A sum of squares for free fermions on a wheel with five spokes

The c are fermion operators, and n = c†c. There are N particles. Enclose the lowest eigenvalue E₀ of
  (a) H = −2n₆ − (c†₁c₂ + c†₁c₅ + c†₁c₆ + c†₂c₃ + c†₂c₆ + c†₃c₄ + c†₃c₆ + c†₄c₅ + c†₄c₆ + c†₅c₆ + h.c.); N = 3
  (b) H = −(2c†₁c₂ + 2c†₁c₅ + 3c†₁c₆ + 2c†₂c₃ + 3c†₂c₆ + 2c†₃c₄ + 3c†₃c₆ + 2c†₄c₅ + 3c†₄c₆ + 3c†₅c₆ + h.c.); N = 4

Bounds are rounded outwards (lower ones down, upper ones up). Unless stated otherwise, percentages come from the rounded numbers as printed.

(a) The aim is to write the energy as a constant plus squares A†A, whose means cannot be negative. H is unchanged by complex conjugation and the site permutations (1 2 3 4 5) and (1 2)(3 5). Average the ground state over the group that these generate, and write ≃ between operators that then have equal means. Then H ≃ −2n₆ − 10c†₁c₂ − 10c†₁c₆. Take
  A₁ = c₁ − 2c₂ + 2c₃ − c₄
    A₁†A₁ = n₁ + 4n₂ + 4n₃ + n₄ − (2c†₁c₂ − 2c†₁c₃ + c†₁c₄ + 4c†₂c₃ − 2c†₂c₄ + 2c†₃c₄ + h.c.) ≃ 10n₁ − 16c†₁c₂ + 6c†₁c₃
  A₂ = 2c†₁ + 4c†₂ + 3c†₃ + 4c†₆
    A₂†A₂ = 45 − 4n₁ − 16n₂ − 9n₃ − 16n₆ − (8c†₁c₂ + 6c†₁c₃ + 8c†₁c₆ + 12c†₂c₃ + 16c†₂c₆ + 12c†₃c₆ + h.c.) ≃ 45 − 29n₁ − 16n₆ − 40c†₁c₂ − 12c†₁c₃ − 72c†₁c₆
  (Σn − 3) ≃ −3 + 5n₁ + n₆, whose mean is 0
Let W = 10A₁†A₁ + 5A₂†A₂ + 9(Σn − 3), and compare it with the energy term by term:
operator | coefficient in W | in 36H
c†₁c₂ | 10·(−16) + 5·(−40) = −360 | −360
c†₁c₆ | 5·(−72) = −360 | −360
n₆ | 5·(−16) + 9 = −71 | −72
n₁ | 10·10 + 5·(−29) + 9·5 = 0 | 0
c†₁c₃ | 10·6 + 5·(−12) = 0 | 0
1 | 5·45 + 9·(−3) = 198 | 0
So 36H ≃ W − 198 − n₆. As ⟨W⟩ ≥ 0 and products of n's have means in [0, 1] and the other terms in [−½, ½], E₀ ≥ (−198 − 1)/36 = −199/36 ≥ −5.5278.

For an upper bound, fill the orthogonal orbitals (0, −2, 0, 3, 3, 2), (−3, 0, 3, 2, −2, 0) and (2, 3, 2, 0, 0, 3). Then γᵢⱼ = ⟨c†ᵢcⱼ⟩ is the sum of vᵢvⱼ/|v|² over the orbitals v, so γ₁₁ = γ₂₂ = γ₃₃ = γ₄₄ = γ₅₅ = γ₆₆ = 1/2, γ₁₂ = γ₁₅ = γ₁₆ = γ₂₃ = γ₃₄ = γ₃₆ = γ₄₆ = γ₅₆ = 3/13, γ₂₆ = γ₄₅ = 5/26. This gives −16·(3/13) − 4·(5/26) = −58/13 from the hopping and −2·(1/2) = −1 from the site terms. So ⟨H⟩ = −71/13 ≤ −5.4615.

Hence −5.5278 ≤ E₀ ≤ −5.4615, a gap of 1.5% of the energy that the trial state gains by hopping (4.462). Numerically (uncertified) E₀ ≈ −5.4721, so the lower bound has 84% of the slack. Of the unrounded lower bound's slack in the ground state, in shares rounded to add up, the squares in turn hold 40%, 35%, and the leftover terms 25%.

(b) Average as before. Then H ≃ −20c†₁c₂ − 30c†₁c₆. Take
  A₁ = c₁ + c₂ + c₃ + c₄ + c₅ − 3c₆
    A₁†A₁ = n₁ + n₂ + n₃ + n₄ + n₅ + 9n₆ + (c†₁c₂ + c†₁c₃ + c†₁c₄ + c†₁c₅ − 3c†₁c₆ + c†₂c₃ + c†₂c₄ + c†₂c₅ − 3c†₂c₆ + c†₃c₄ + c†₃c₅ − 3c†₃c₆ + c†₄c₅ − 3c†₄c₆ − 3c†₅c₆ + h.c.) ≃ 5n₁ + 9n₆ + 10c†₁c₂ + 10c†₁c₃ − 30c†₁c₆
  A₂ = 3c†₁ − c†₃ + 4c†₄ + 6c†₅ + 4c†₆
    A₂†A₂ = 78 − 9n₁ − n₃ − 16n₄ − 36n₅ − 16n₆ + (3c†₁c₃ − 12c†₁c₄ − 18c†₁c₅ − 12c†₁c₆ + 4c†₃c₄ + 6c†₃c₅ + 4c†₃c₆ − 24c†₄c₅ − 16c†₄c₆ − 24c†₅c₆ + h.c.) ≃ 78 − 62n₁ − 16n₆ − 76c†₁c₂ − 6c†₁c₃ − 96c†₁c₆
  (Σn − 4) ≃ −4 + 5n₁ + n₆, whose mean is 0
Let W = 2A₁†A₁ + 5A₂†A₂ + 60(Σn − 4):
operator | in W | in 18H
c†₁c₂ | 2·10 + 5·(−76) = −360 | −360
c†₁c₆ | 2·(−30) + 5·(−96) = −540 | −540
n₁ | 2·5 + 5·(−62) + 60·5 = 0 | 0
c†₁c₃ | 2·10 + 5·(−6) = −10 | 0
n₆ | 2·9 + 5·(−16) + 60 = −2 | 0
1 | 5·78 + 60·(−4) = 150 | 0
So 18H ≃ W − 150 + 2n₆ + 10c†₁c₃. Thus E₀ ≥ (−150 − 5)/18 = −155/18 ≥ −8.6112.

For an upper bound, take the state (unnormalized; a ket lists its sites' occupations, and its own creation operators stand in the order of those sites):
  5|111100⟩ + 6|111010⟩ + 4|111001⟩ + 5|110110⟩ − 4|110011⟩ + 2|101110⟩ + 2|101101⟩ + |101011⟩ + 2|100111⟩ − 2|011110⟩ − 2|011101⟩ − 2|010111⟩ on sites 1, 2, 3, 4, 5 and 6, with ⟨c†₁c₂⟩ = −12/143, ⟨c†₁c₅⟩ = 10/143, ⟨c†₁c₆⟩ = 20/143, ⟨c†₂c₃⟩ = 6/143, ⟨c†₂c₆⟩ = 2/11, ⟨c†₃c₄⟩ = ⟨c†₃c₆⟩ = ⟨c†₄c₅⟩ = ⟨c†₅c₆⟩ = 32/143, ⟨c†₄c₆⟩ = 38/143
This gives −4·(−12/143) − 4·(10/143) − 6·(20/143) − 4·(6/143) − 6·(2/11) − 20·(32/143) − 6·(38/143) = −1160/143 from the hopping. So ⟨H⟩ = −1160/143 ≤ −8.1118.

Hence −8.6112 ≤ E₀ ≤ −8.1118, a gap of 6.2% of the energy that the trial state gains by hopping (8.112). Numerically E₀ ≈ −8.2361, so the lower bound has 75% of the slack. The squares hold 0%, 35%, and the leftover terms 65%.